Gap of an XYZ ferromagnet at its factorizing field on the tetragonal lattice

Spins ½ sit on the tetragonal lattice (each site has 4 in-plane bonds and 2 interlayer bonds). H sums a term h over the bonds: P + Q on in-plane bonds and (1/2)P + (1/2)Q on interlayer bonds, where P projects on 3|↑↑⟩ − 5|↓↓⟩ and Q on the singlet. Bound the least nonzero level Δ in the limit of large tori.

All bounds are rounded outwards (lower ones down, upper ones up). The percentage width comes from the printed bounds.

In Pauli matrices, h = 1/2 − (8/17)XX′ − (1/34)YY′ − (2/17)(Z + Z′) on in-plane bonds and h = 1/4 − (4/17)XX′ − (1/68)YY′ − (1/17)(Z + Z′) on interlayer bonds. The two uniform products of |↑⟩ ± (√15/5)|↓⟩ have zero energy, and overlap by 1/4 per site. This H also governs the second moments of a random circuit of Haar gates on sites of dimension 4.

Upper bounds. Call one ground state's spin 0 and the orthogonal spin 1. Then h on in-plane bonds gives 01 the energy 16/17 and 11 the energy 2/17, with amplitude −1/17 for 01 ↔ 10 and −√15/17 for 01 ↔ 11; h on interlayer bonds gives 01 the energy 8/17 and 11 the energy 1/17, with amplitude −1/34 for 01 ↔ 10 and −√15/34 for 01 ↔ 11. Waves of a few flips become orthogonal to both ground states on large tori. One flip spread evenly over all sites costs 4 × 15/17 + 2 × 15/34 = 75/17. The normalized uniform waves of one flip, two on in-plane bonds and two on interlayer bonds have the matrix [[75/17,−2√30/17,−√15/17], [−2√30/17,130/17,0], [−√15/17,0,145/17]], whose lowest level gives Δ ≤ 4.28. Bloch waves of all configurations within 1 move of one flip (4 per cell, 0.02 s) give 4.28, and 96.2% of the best one's weight is on single flips. Allowing up to 4 moves gains nothing in the first 3 digits.

Lower bounds come from H² ≥ γH. In H², products of disjoint bonds are ≥ 0, and adjacent ones obey {h,h′} ≥ −c(h + h′), with c set by the worse parity sector of three spins:
in-plane then in-plane, on ↑↑↑, ↓↓↑, ↓↑↓, ↑↓↓: h + h′ = [[18,−15,0,−15], [−15,42,−17,0], [0,−17,34,−17], [−15,0,−17,42]]/34, {h,h′} = [[81,−195,255,−195], [−195,425,−357,257], [255,−357,289,−357], [−195,257,−357,425]]/578, c = 4/17
in-plane then interlayer, on ↑↑↑, ↓↓↑, ↓↑↓, ↑↓↓: h + h′ = [[27,−30,0,−15], [−30,67,−17,0], [0,−17,51,−34], [−15,0,−34,59]]/68, {h,h′} = [[81,−195,255,−195], [−195,425,−357,257], [255,−357,289,−357], [−195,257,−357,425]]/1156, c = 2√2/17 ≤ 0.167
interlayer then interlayer, on ↑↑↑, ↓↓↑, ↓↑↓, ↑↓↓: h + h′ = [[18,−15,0,−15], [−15,42,−17,0], [0,−17,34,−17], [−15,0,−17,42]]/68, {h,h′} = [[81,−195,255,−195], [−195,425,−357,257], [255,−357,289,−357], [−195,257,−357,425]]/2312, c = 2/17
Also h² = h on in-plane bonds and h² = (1/2)h on interlayer bonds. So the weakest bonds, the in-plane ones, are left with γ = 1 − 6 × 4/17 − 4 × 0.167 ≈ −1.1, which proves nothing.

Knabe's argument squares the star of bonds at each site, which counts each adjacent pair once and each h² twice. The star of 6 has gap ≥ 0.466. Then the weakest bonds, the in-plane ones, are left with γ = 0.466 + 0.466 − 1 ≈ −0.068, which proves nothing.
The squares of bonds have gap (51 − √545)/34 ≥ 0.813 or (34 − 8√2)/17 ≥ 1.334. Square each instead, correct the count of h², and pay c for the adjacent pairs left over. Then the weakest bonds, the in-plane ones, are left with γ = 2 × 0.813 + 2 × 1.334 − 3 − 2 × 4/17, and Δ ≥ 0.823.

A semidefinite program instead splits H² − γH, sharing out its nearby products and each P and Q among clusters so that every cluster's operator is ≥ 0:
clusters added | shapes so far | unknown weights | Δ ≥ | seconds
three connected sites | 4 | 10 | fails (≈ −1.1) | 0.02
a site with its neighbours and all their mutual bonds | 5 | 18 | 0.427 | 0.1
loops of 4 sites | 7 | 29 | 1.71 | 0.2
all connected sets of 4 | 21 | 125 | 1.71 | 0.3
all connected sets of 5 | 80 | 839 | 2.01 | 2
two loops with a common bond, up to 7 sites | 85 | 918 | 3.84 | 2
Without the products of disjoint bonds, the last row would give 0.428.

So 3.84 ≤ Δ ≤ 4.28, a width of 10% of the upper bound.